Temple and Schur bounds for Fe₃Mn as a three-armed star

Site 1 is Mn³⁺ (s = 2); sites 2, 3, 4 are Fe³⁺ (s = 5/2). H = Σ J Sᵢ·Sⱼ over 3 bonds (model values, cm⁻¹):
J = 34 on 1–2
J = 30 on 1–3
J = 26 on 1–4
Bound E(S), the lowest energy of total spin S, and find the ground state's spin.

Bounds are rounded outwards (lower ones down, upper ones up), and the squared elements w and the terms of Schur's sum are rounded up. Errors and differences come from the printed numbers.

With S(…) summing spins, H is H₀ = 30 S₁·S(2,3,4) plus V = 4 S₁·S₂ − 4 S₁·S₄. If S(2,4) and S(2,3,4) have spins a and b, H₀ has Kambe's levels ε = −15 b(b+1) + 15 S(S+1) − 90. Piece by piece,
  4 S₁·S₂ ≥ −4×2×(5/2 + 1) = −28
  −4 S₁·S₄ ≥ −4×2×(5/2) = −20
So V ≥ −28 − 20 = −48.

By Weyl, a sector's nth level is at least its nth ε − 48; ρ is this bound for n = 2. Its first Kambe state has ⟨H⟩ = η ≥ E, where each bond of V adds J × projection factors × the dot product of the groups it joins. V's squared elements w to other states follow from 6j symbols, and only nonzero ones are listed. Temple gives E ≥ η − Σw/(ρ − η) if η < ρ. The Schur complement gives E ≥ L if L < ρ and Σ w/(ε − 48 − L) ≤ η − L.

S = 11/2, 15 multiplets: (a, b) = (5, 15/2) at ε = −510, (4, 13/2) at −285, (5, 13/2) at −285, (3, 11/2) at −90, …
  η = −510 + 4×(1/3)×(−17) − 4×(1/3)×(−17) = −510, and ρ = −333.
  To (4, 13/2) at −285: w = (4 + 4)²×44/21 < 134.1
  Temple: E ≥ −510 − 134.1/177 ≥ −510.758.
  Schur: L = −510.755 works, as 134.1/177.755 ≤ 0.7545 ≤ 0.755.

S = 9/2, 20 multiplets: (a, b) = (4, 13/2) at ε = −450, (5, 13/2) at −450, (3, 11/2) at −255, (4, 11/2) at −255, …
  η = −450 + 4×(4/13)×(−15) − 4×(4/13)×(−15) = −450. The lowest ε is degenerate, so Weyl's E ≥ −498 stands.

Diagonalization certifies −510.59713 ≤ E(11/2) ≤ −510.59712. Errors from that upper end, relative to η − E ≈ −510 + 510.59712 = 0.59712, with Schur and Ritz keeping the lowest Kambe states exactly:
  Weyl: ≥ −558 (7939%)
  Temple: ≥ −510.758 (27%)
  1 state: ≥ −510.755 (26%), ≤ −510 (100%)
  3 states: ≥ −510.59746 (0.057%), ≤ −510.5945 (0.44%)
  6 states: ≥ −510.59713 (<0.01%), ≤ −510.59712 (<0.01%)
With the true second level, about −289.7, in place of ρ, Temple's formula would give −510 − 134.1/220.3 ≈ −510.609, an error of 2.0%.

For other spins Weyl gives E(7/2) ≥ −438 from (3, 11/2), E(5/2) ≥ −378 from (2, 9/2), E(13/2) ≥ −363 from (5, 15/2), and no less for the rest. So S = 11/2 is lowest, by between −498 + 510.59712 = 12.59712 and −450 + 510.59713 = 60.59713 cm⁻¹.